Anticommutation bounds for Ising bonds with mixed axes in a field on a polyhedron of 10 triangles and 3 quadrilaterals

With Pauli matrices X, Y, Z on 10 sites, H is the sum of
−3XᵢXⱼ on i–j = 1–8, 3–4, 4–6, 5–8, 7–10, 9–10
−2ZᵢZⱼ on i–j = 1–2, 2–3, 2–9, 4–5, 6–10, 7–8
−YᵢYⱼ on i–j = 1–4, 3–10, 4–8, 4–10, 5–6, 5–7, 6–7, 8–9, 8–10
−Zᵢ on every site
Bound its lowest eigenvalue E₀.

Bounds, including those on the stars' eigenvalues, are rounded outwards (lower ones down, upper ones up). Percentages come from the printed bounds.

The 31 terms alone give E₀ ≥ −6×3 − 6×2 − 19×1 = −49. If strings P anticommute in pairs, (Σ cP)² = Σ c². Split H into such groups, and add up their minima:
  −3X₁X₈ − 2Z₁Z₂ − Y₁Y₄ ≥ −√14
  −3X₃X₄ − 2Z₂Z₃ − Y₃Y₁₀ ≥ −√14
  −3X₄X₆ − 2Z₆Z₁₀ − Y₄Y₁₀ ≥ −√14
  −3X₅X₈ − 2Z₄Z₅ − Y₅Y₆ ≥ −√14
  −3X₇X₁₀ − 2Z₇Z₈ − Y₈Y₁₀ ≥ −√14
  −3X₉X₁₀ − 2Z₂Z₉ − Y₈Y₉ ≥ −√14
  −Y₄Y₈ − Z₄ ≥ −√2
  −Y₅Y₇ − Z₅ ≥ −√2
  −Y₆Y₇ − Z₆ ≥ −√2
  the 7 terms left, one by one, ≥ −7
So E₀ ≥ −6×√14 − 3×√2 − 7×1 ≥ −33.693.

Halving some terms between two groups does better:
  −1.5X₁X₈ − 2Z₁Z₂ − 0.5Y₁Y₄ ≥ −√6.5
  −1.5X₁X₈ − Y₈Y₁₀ − Z₈ ≥ −√4.25
  −1.5X₃X₄ − 2Z₂Z₃ − 0.5Y₃Y₁₀ ≥ −√6.5
  −1.5X₃X₄ − 0.5Y₄Y₁₀ − Z₄ ≥ −√3.5
  −1.5X₄X₆ − 2Z₆Z₁₀ − 0.5Y₅Y₆ ≥ −√6.5
  −1.5X₄X₆ − 0.5Y₆Y₇ − Z₆ ≥ −√3.5
  −1.5X₅X₈ − 2Z₄Z₅ − Y₄Y₈ ≥ −√7.25
  −1.5X₅X₈ − 0.5Y₅Y₆ − Z₅ ≥ −√3.5
  −1.5X₇X₁₀ − 2Z₇Z₈ − Y₅Y₇ ≥ −√7.25
  −1.5X₇X₁₀ − 0.5Y₆Y₇ − Z₇ ≥ −√3.5
  −1.5X₉X₁₀ − 2Z₂Z₉ − 0.5Y₈Y₉ ≥ −√6.5
  −1.5X₉X₁₀ − 0.5Y₄Y₁₀ − Z₁₀ ≥ −√3.5
  −0.5Y₁Y₄ − Z₁ ≥ −√1.25
  −0.5Y₃Y₁₀ − Z₃ ≥ −√1.25
  −0.5Y₈Y₉ − Z₉ ≥ −√1.25
  −Z₂ ≥ −1
So E₀ ≥ −4×√6.5 − √4.25 − 5×√3.5 − 2×√7.25 − 3×√1.25 − 1 ≥ −31.354.

Or split H into stars, each with the field on a site and half of each of its bonds. Their lowest eigenvalues are at least −2.55 for {1,3,9}, −4 for {2}, −3.906 for {4,8,10} and −2.693 for {5,6,7}, so E₀ ≥ −31.447.

From above, take a stabilizer state with Z₁ = Z₂ = Z₃ = Z₄ = Z₅ = Z₆ = Z₇ = Z₈ = Z₉ = Z₁₀ = +1. Then Z₁Z₂ = Z₁·Z₂ = +1, Z₂Z₃ = Z₂·Z₃ = +1, Z₂Z₉ = Z₂·Z₉ = +1, Z₄Z₅ = Z₄·Z₅ = +1, Z₆Z₁₀ = Z₆·Z₁₀ = +1 and Z₇Z₈ = Z₇·Z₈ = +1. The other 15 terms average 0, as each anticommutes with one of these (X₁X₈ with Z₁, X₃X₄ with Z₃, X₄X₆ with Z₄, X₅X₈ with Z₅, X₇X₁₀ with Z₇, X₉X₁₀ with Z₉, Y₁Y₄ with Z₁, Y₃Y₁₀ with Z₃, …). So E₀ ≤ −6×2 − 10×1 = −22.

Diagonalization certifies −27.38133 ≤ E₀ ≤ −27.38132. Relative to that upper bound, the groups are 15% off, the stars 15% and the stabilizer state 20%. A moment bound minimizes ⟨H⟩ requiring only ⟨O†O⟩ ≥ 0, for O in the span of 1 and:
  the 30 single Paulis (43 moments after symmetry): E₀ ≥ −39.083, 43% off
  the 31 terms, knowing only which anticommute (Lovász): E₀ ≥ −30.131, 10% off
  the terms, with their true products (127 moments): E₀ ≥ −29.001, 5.9% off
  + all strings on a site or bond (810 moments, 1 s): E₀ ≥ −27.432, 0.19% off
  + products of touching terms (1321 moments, 5 s): E₀ ≥ −27.398, 0.061% off
  + products of any two terms (4592 moments, 150 s): E₀ ≥ −27.3814, <0.001% off

Uncertified means of each type of term:
term | Lovász | last relaxation | a ground state
XX | 0.618 | 0.530 | 0.530
ZZ | 0.724 | 0.715 | 0.715
YY | 0.318 | 0.151 | 0.151
Z | 0.746 | 0.791 | 0.791